Rotational levels of ²⁸Si³¹P up to J = 80

For the ²Σ⁺ state of ²⁸Si³¹P, with electron spin ignored, let ρ = r/(2 Å) > 0 be the scaled bond length and z = 1 − 1/ρ. At rotational quantum number J, in cm⁻¹,

H_J = 0.2867(−d²/dρ² + J(J + 1)/ρ²) + V, V = 396300z² − 438000z³ − 694000z⁴ + 210000z⁵ + 20000000z⁶.

The constant B = 0.2867 belongs to the reduced mass 14.7 u. V was fitted to CCSD(T)/def2-TZVPP energies from 1.77 to 2.29 Å (rms error 3 cm⁻¹ about its unrounded minimum) and made to keep a single well outside that range; the rounded numbers define H_J.

Bound the lowest eigenvalue E(J) for J ≤ 80, and the rotational constant B₀ = 0.2867⟨1/ρ²⟩ of the J = 0 state. All claims are about this model, not about experiment.

Bounds, including the coefficients of linear ones, the range of B₀'s percentage change and any figure marked "at least", are rounded outwards (lower ones down, upper ones up). Gaps and percentages come from the printed numbers.

By Sturm's theorem V ≥ 314470z² for all z < 1. The right side is Kratzer's potential, 314470/ρ² − 628940/ρ + 314470. Its 1/ρ² term joins the centrifugal one, leaving a Coulomb problem at any J. With g = 314470/0.2867 = 1096860.83 and n = ½ + √(g + (J + ½)²),

E(J) ≥ 314470·(1 − g/n²).

At J = 0, n = 1047.811358 and E ≥ 300.1; at J = 80, n = 1050.900438 and E ≥ 2144.3. The curve 314000z², also under V and with its own g = 1095221.49, gives a lower bound β on the next level when n is raised by 1.

Trial functions ρ^p exp(−bρ) have rational moments. For J = 0 take p = 1171.8 and b = 1170, so that (2343.6 − k)⟨zᵏ⁺¹⟩ = (3.6 − 2k)⟨zᵏ⟩ + k⟨zᵏ⁻¹⟩ and ⟨z⟩ = 0.00154, ⟨z²⟩ = 0.000427925, ⟨z³⟩ = 1.24×10⁻⁶, ⟨z⁴⟩ = 5.47×10⁻⁷, ⟨z⁵⟩ = 1.09×10⁻⁹ and ⟨z⁶⟩ = 1.17×10⁻⁹. The kinetic energy is 0.2867·1170²/2342.6 = 167.533 and ⟨V⟩ = 169.587 − 0.543 − 0.380 + 0.0002 + 0.023. The sum ε, rounded up below, is an upper bound, and with the variance σ² Temple's lower bound is ε − σ²/(β − ε).

J | Kratzer's bound | p | b | ε | σ² | β | Temple's bound
0 | 300.1 | 1171.8 | 1170 | 336.23 | 89.6 | 898.2 | 336.06
20 | 420.3 | 1172.2 | 1170 | 456.28 | 89.0 | 1018.1 | 456.11
40 | 768.9 | 1173.2 | 1170 | 804.59 | 88.9 | 1365.7 | 804.42
60 | 1344.4 | 1168.9 | 1164 | 1379.93 | 91.0 | 1939.6 | 1379.76
80 | 2144.3 | 1167.3 | 1160 | 2180.29 | 91.7 | 2737.2 | 2180.12

At J = 80 the gap between the bounds, relative to the rotational energy 1844, is 2.0% with Kratzer's curve (200 ms) and 0.0092% with Temple's (70 ms, given β). Mixing in the powers ρ^(p−2) to ρ^(p+2) gives [2180.242888, 2180.242939], or 2.8×10⁻⁶% (3 ms, given β, p and b), and with ρ^(p−4) to ρ^(p+4) the gap is 5.4×10⁻⁸% (6 ms). Those nine functions give 336.176781 ≤ E(0) ≤ 336.176782, 456.229883 ≤ E(20) ≤ 456.229884, 804.538878 ≤ E(40) ≤ 804.538879, 1379.883760 ≤ E(60) ≤ 1379.883761 and 2180.242930 ≤ E(80) ≤ 2180.242931.

H_J is linear in λ = J(J + 1), so E is a minimum of linear functions and concave in λ. It lies above the chord from λ = 0 to 6480, and below the line given by the J = 0 trial function, whose ⟨1/ρ²⟩ is 2340²/(2343.6·2342.6). For all 81 values of J at once,

336.176 + 0.284578λ ≤ E(J) ≤ 336.23 + 0.285942λ.

At J = 40 (λ = 1640) this reads 802.88392 ≤ E ≤ 805.17488. The chord loses 1.7 there, against 36 for Kratzer's curve.

B₀ is the slope at λ = 0, so it lies between the slopes of the chords on either side. The operator is just as well defined for the unphysical λ = ±¼. Thirteen functions give E ≥ 336.105299098 at λ = −¼, E ≤ 336.176781155 at 0 and E ≥ 336.248263185 at ¼, so 0.28592812 ≤ B₀ ≤ 0.28592823. Zero-point motion thus changes the rotational constant of ²⁸Si³¹P by −0.2693% to −0.2691%. Dunham's first-order estimate, with ω = 2√(0.2867·396300) and a₁ = −438000/396300 − 2, is B + 3B²(1 + a₁)/ω = 0.28592995, too high by at least 1.7×10⁻⁶.

Concavity also makes the rigid rotor E(0) + B₀λ an upper bound. Its certified excess, beside the usual centrifugal estimate (0.2867²/396300)λ², is:

J | excess | estimate
20 | [0.036707, 0.036756] | 0.036587
40 | [0.56001, 0.56021] | 0.55785
60 | [2.78993, 2.79035] | 2.7784
80 | [8.74806, 8.74879] | 8.7093

At J = 80 the estimate is too low by at least 0.038.

Gaps and ratios use the printed bounds unless stated. Intermediate decimals and uncertified values are each rounded from full precision.